Closed-form bounds for a benzenoid C₃₄H₂₀ hydrocarbon of eight rings in the Hubbard model

The molecule is C₃₄H₂₀, with the SMILES c1ccc2cc3cc4c(ccc5c6ccc7ccccc7c6c6ccccc6c45)cc3cc2c1. Its 34 carbons, numbered in that order, have one π orbital each, and the 41 bonds are 1–2–…–29, 30–31–32–33–34, 1–34, 4–33, 6–31, 8–29, 9–30, 12–29, 13–22, 16–21 and 23–28. The Hamiltonian is H = −t Σ hᵢⱼ + U Σ nᵢ↑nᵢ↓, where hᵢⱼ = Σσ (c†ᵢσ cⱼσ + h.c.) hops along a bond. Here t = 1 and U = 1, so energies are in units of t.

We bracket E₀, the lowest energy of this finite lattice model with 34 π electrons, from the bond graph and its spectrum. Working figures are rounded, while bounds come from interval arithmetic.

Bounds are rounded outwards (lower ones down, upper ones up), and working figures to the nearest. Gaps and percentages come from the printed bounds.

The graph is bipartite, with the 17 atoms 1, 3, 5, 7, 9, 11, 13, 15, 17, 19, 21, 23, 25, 27, 29, 31 and 33 on one sublattice and 17 on the other, so by Lieb's theorem the ground state has spin 0. Its adjacency matrix A has no zero eigenvalues, and the eigenvalues are ±x, where y = x² solves y¹⁷ − 41y¹⁶ + 758y¹⁵ − … − 1444 = 0. So x = 2.6129, 2.4322, 2.2386, 2.0698, 1.8752, 1.6739, 1.4998, 1.4142, 1.3501, 1.2985, 1.1187, 1 (twice), 0.8821, 0.6772, 0.5548 and 0.2982. Dropping the repulsion gives E₀ ≥ −2Σx ≥ −47.993.

At half filling the repulsion equals 0.5Σ(nᵢ − 1)². Give each atom all of its repulsion and half of each hop. Its d neighbours act as one orbital with hopping √d/2, so that star's lowest energy is 0.25 − √(0.0625 + d). With 20 of degree 2 and 14 of degree 3, E₀ ≥ −20×1.1862 − 14×1.5000 = −44.7240.

Langer and Mattis's bound splits H − 8.5 by spin, into two copies of Tσ + 0.25Σsᵢ(nᵢσ − ½), where Tσ is one spin's hopping and sᵢ = 2nᵢ,−σ − 1 = ±1 is conserved. With s the diagonal matrix of those signs, each is at least −½tr√(A² + 0.0625 − 0.25(As + sA)). Changing sign on one sublattice reverses only the last term, so by concavity it can be dropped:
E₀ ≥ 8.5 − tr√(A² + 0.0625) ≈ 8.5 − 2(2.6248 + 2.4450 + 2.2525 + 2.0848 + 1.8918 + 1.6925 + 1.5205 + 1.4361 + 1.3731 + 1.3223 + 1.1463 + 2×1.0308 + 0.9168 + 0.7219 + 0.6085 + 0.3891) = −40.4752, and the certified bound is E₀ ≥ −40.476.

Counting closed walks avoids the eigenvalues. From tr A² = 82, Jensen's inequality gives E₀ ≥ 8.5 − 34√(41/17 + 0.0625) ≥ −44.982. The graph has 41 bonds, 62 two-bond paths, 95 three-bond paths, 14 three-armed stars and eight 6-cycles, so tr A⁴ = 2×41 + 4×62 = 330 and tr A⁶ = 2×41 + 12×62 + 6×95 + 12×14 + 12×8 = 1660. The Gauss rule with these moments of y = x² has nodes at the roots of 1124y² − 7345y + 6805, 1.11763 and 5.41707, with weights 23.76596 and 10.23404. It can only overestimate √(y + 0.0625), whose fourth derivative is negative, so E₀ ≥ −41.275, which recovers 82% of the 4.506 that Jensen lost.

From above, the free determinant has double occupancy 1/4 on each atom, so E₀ ≤ 8.5 − 2Σx ≤ −39.492.

The free determinant Φ can also be mixed with Σ(nᵢ↑ − ½)(nᵢ↓ − ½)Φ. Φ's bond orders pᵢⱼ = (sign A)ᵢⱼ run from 0.459 on 12–13 to 0.763 on 10–11. Before rounding, they have Σp⁴ = 5.637 over all pairs and Σp³ = 8.765 over bonds. By Wick's theorem the new state has norm² v = (34 + 2×5.637)/16 = 2.830, and lies (47.992 + 2×8.765)/(4v) = 5.788 above Φ. This two-state mixture has about −39.492 + 2.894 − √(2.894² + v), and gives E₀ ≤ −39.945.

With the two-state mixture, −40.476 ≤ E₀ ≤ −39.945, a gap of 1.3% of that state's binding energy from separate atoms. Redoing the closed-form constructions at other U gives:

U | E₀ ≥ | ≤ free determinant | ≤ two-state mixture | gap to the best of these
0.25 | −45.932 | −45.867 | −45.897 | 0.076%
0.5 | −43.996 | −43.742 | −43.862 | 0.31%
2 | −34.626 | −30.992 | −32.536 | 6.4%
3 | −30.014 | −22.492 | −25.415 | 18%
4 | −26.328 | −13.992 | −18.422 | 43%